Three-index conditions on a few orbitals: triplet borylcarbene (H₂BCH), (4e, 5o)

The model geometry, chosen for the triplet, is planar Cs, with these bond lengths in Å: B–C 1.51; C–H1 1.09; B–H2 1.21; B–H3 1.20. Angles: H2–B–C 120°, H3–B–C 121°, H1–C–B 145°. Dihedral: H2–B–C–H1 0°. H is the Coulomb Hamiltonian of 4 electrons in the 5 natural orbitals of a ³A″ CASSCF/cc-pVDZ solution, with 5 inner orbitals (5 a′) kept full. This finite model is defined by its integrals in double precision, and its lower bounds say nothing about the continuum.

Orbitals (Cs labels; main atomic weights; outer means beyond the valence shells):
1 (a′): σ(C–H1); H1 1s 43%, C 2p 34%
2 (a′): on C; C 2p 86%, C 2s 8%
3 (a″): π(B–C); C 2p 82%, B 2p 17%
4 (a′): σ*(C–H1); H1 1s 55%, C 2p 24%
5 (a″): partly outer C p

The determinant Φ with occupations |21100⟩ and unpaired spins up lies at −64.1918 hartree. E is H's lowest triplet eigenvalue, in millihartree (mEh) from there, and −E will be called the correlation energy. On which orbitals must T1 and T2′ be imposed to mend the DQG lower bound?

Energy bounds are rounded outwards (lower ones down, upper ones up). The gaps and percentages that follow come from the printed numbers, and are rounded up where marked ≤.

⟨H⟩ is linear in the one- and two-electron density matrices (the moments), so its minimum under conditions that every state obeys is a lower bound, here certified in interval arithmetic. The minimizing moments are called the optimum. With annihilators a, occupations n = a†a and their total N, ⟨B†B⟩ ≥ 0 for any linear combination B of monomials aa (D), a†a† (Q) or a†a (G). For aaa (T1) or a†aa (T2), the three-electron terms cancel in ⟨B†B + BB†⟩ ≥ 0. T2′ is ⟨B†B + CC†⟩ ≥ 0, where C is of type a†aa and B adds single annihilators to it. With S_z = S = 1, the sum rules are ⟨X(N↑ − 3)⟩ = ⟨X(N↓ − 1)⟩ = ⟨XS₊⟩ = 0 for X = 1 or a†a.

Full CI (24 ³A″ functions) gives a state Ψ with the leading weights |21100⟩ 0.986, |01120⟩ 0.0076, |11110⟩ 0.0032, |11011⟩ 0.0023, |10120⟩ 0.00035 and occupations 1.978, 1.000, 0.998, 0.022, 0.003. Ψ proves E ≤ −22.1614 and is numerically exact, so a lower bound's gap to that is its own slack. DQG gives E ≥ −22.2321 in 0.2 s, a gap of 0.0707 mEh, or 0.32% of the correlation energy.

Restricted to k orbitals, T1 and T2′ are matrices with one row for each operator, or C(2k,3) + 2k C(2k,2) + 2k rows. The DQG optimum, with (uncertified) occupations 1.978, 1.000, 0.998, 0.022, 0.003, violates them by over 10⁻⁵ on 0 of the 10 pairs, 0 of the 10 triples and 5 of the 5 quadruples of orbitals. An eigenvalue is the least value of a condition's mean square over B with coefficients of norm 1. Each line below adds the conditions on one of the most violated sets to DQG, or on all sets of a size at once, as separate matrices.
orbitals | rows | lowest eigenvalue | E ≥ | DQG gap closed
{1,3,4,5} | 288 | −0.00007 | −22.1968 | 50%
{1,2,3,4} | 288 | −0.00003 | −22.2200 | 17%
{1,2,4,5} | 288 | −0.00003 | −22.2216 | 15%
{2,3,4,5} | 288 | −0.00002 | −22.2267 | 7.6%
all pairs | 320 | – | −22.2321 | 0%
all triples | 1160 | – | −22.2318 | 0.4%
all quadruples | 1440 | – | −22.1817 | 71%

Now grow the best of those quadruples, 1 [σ(C–H1)], 3 [π(B–C)], 4 [σ*(C–H1)] and 5 [partly outer C p], by adding each time the orbital that exposes the lowest eigenvalue. The DQG optimum violates T1 on the set. Take B₁ = a₃↑a₁↓a₁↑, B₂ = a₄↑a₃↓a₁↑ and B₃ = a₅↓a₄↑a₁↑ (braces are anticommutators).
rounded mean of | Ψ | DQG
{B₁†, B₁} = n₁↑n₁↓n₃↑ + (1−n₁↑)(1−n₁↓)(1−n₃↑) = 1 − n₁↑ − n₁↓ − n₃↑ + n₁↑n₁↓ + n₁↑n₃↑ + n₁↓n₃↑ | 0.985734 | 0.985666
{B₂†, B₂} = n₁↑n₃↓n₄↑ + (1−n₁↑)(1−n₃↓)(1−n₄↑) | 0.000989 | 0.000970
{B₃†, B₃} = n₁↑n₄↑n₅↓ + (1−n₁↑)(1−n₄↑)(1−n₅↓) | 0.000353 | 0.000313
{B₁†, B₂} = [n₁↑ + (1−n₁↑)]a†₁↓a†₃↑a₄↑a₃↓ = a†₁↓a†₃↑a₄↑a₃↓ | −0.029704 | −0.029571
{B₁†, B₃} = [n₁↑ + (1−n₁↑)]a†₁↓a†₃↑a₅↓a₄↑ = a†₁↓a†₃↑a₅↓a₄↑ | 0.014255 | 0.013898
{B₂†, B₃} = −[n₁↑n₄↑ − (1−n₁↑)(1−n₄↑)]a†₃↓a₅↓ = (1 − n₁↑ − n₄↑)a†₃↓a₅↓ | −0.000313 | −0.000299
For B = B₁ + 22B₂ − 19B₃, the last column gives ⟨B†B + BB†⟩ = 0.985666 + 484×0.000970 + 361×0.000313 − 44×0.029571 − 38×0.013898 + 836×0.000299 = −0.011145, against 0.004845 in Ψ. With 288 rows on {1,3,4,5} (0.4 s), E ≥ −22.1968: 50% of the DQG gap is closed.

Orbital 2 [on C] comes last. The previous optimum violates T1 on the enlarged set. Take B₁ = a₃↑a₂↑a₁↓, B₂ = a₅↑a₄↓a₂↑ and B₃ = a₅↑a₂↓a₂↑.
rounded mean of | Ψ | optimum
{B₁†, B₁} = n₁↓n₂↑n₃↑ + (1−n₁↓)(1−n₂↑)(1−n₃↑) = 1 − n₁↓ − n₂↑ − n₃↑ + n₁↓n₂↑ + n₁↓n₃↑ + n₂↑n₃↑ | 0.986531 | 0.986518
{B₂†, B₂} = n₂↑n₄↓n₅↑ + (1−n₂↑)(1−n₄↓)(1−n₅↑) | 0.002256 | 0.002283
{B₃†, B₃} = n₂↑n₂↓n₅↑ + (1−n₂↑)(1−n₂↓)(1−n₅↑) | 0.000508 | 0.000488
{B₁†, B₂} = −[n₂↑ + (1−n₂↑)]a†₁↓a†₃↑a₅↑a₄↓ = −a†₁↓a†₃↑a₅↑a₄↓ | 0.039024 | 0.039463
{B₁†, B₃} = −[n₂↑ + (1−n₂↑)]a†₁↓a†₃↑a₅↑a₂↓ = −a†₁↓a†₃↑a₅↑a₂↓ | 0.012422 | 0.012586
{B₂†, B₃} = [n₂↑n₅↑ − (1−n₂↑)(1−n₅↑)]a†₄↓a₂↓ = −(1 − n₂↑ − n₅↑)a†₄↓a₂↓ | 0.000991 | 0.001011
For B = B₁ − 37B₂ + 53B₃, the last column gives ⟨B†B + BB†⟩ = 0.986518 + 1369×0.002283 + 2809×0.000488 − 74×0.039463 + 106×0.012586 − 3922×0.001011 = −0.068551, against 0.044221 in Ψ. With 580 rows on {1,2,3,4,5} (0.7 s), E ≥ −22.1615: 99.9% of the DQG gap is closed, and 0.0001 mEh (≤ 0.00046% of the correlation energy) is left.

Leaving one orbital out loses part of the full gain, from DQG to T1 and T2′ on all orbitals:
orbital | occupation in Ψ | E ≥ | share of the full gain lost
1 [σ(C–H1)] | 1.978 | −22.2267 | 92%
2 [on C] | 1.000 | −22.1968 | 50%
3 [π(B–C)] | 0.998 | −22.2216 | 85%
4 [σ*(C–H1)] | 0.022 | −22.2270 | 93%
5 [partly outer C p] | 0.003 | −22.2200 | 83%

So 4 of the 5 orbitals, with 50% of the rows, bring 50% of what all 5 gain.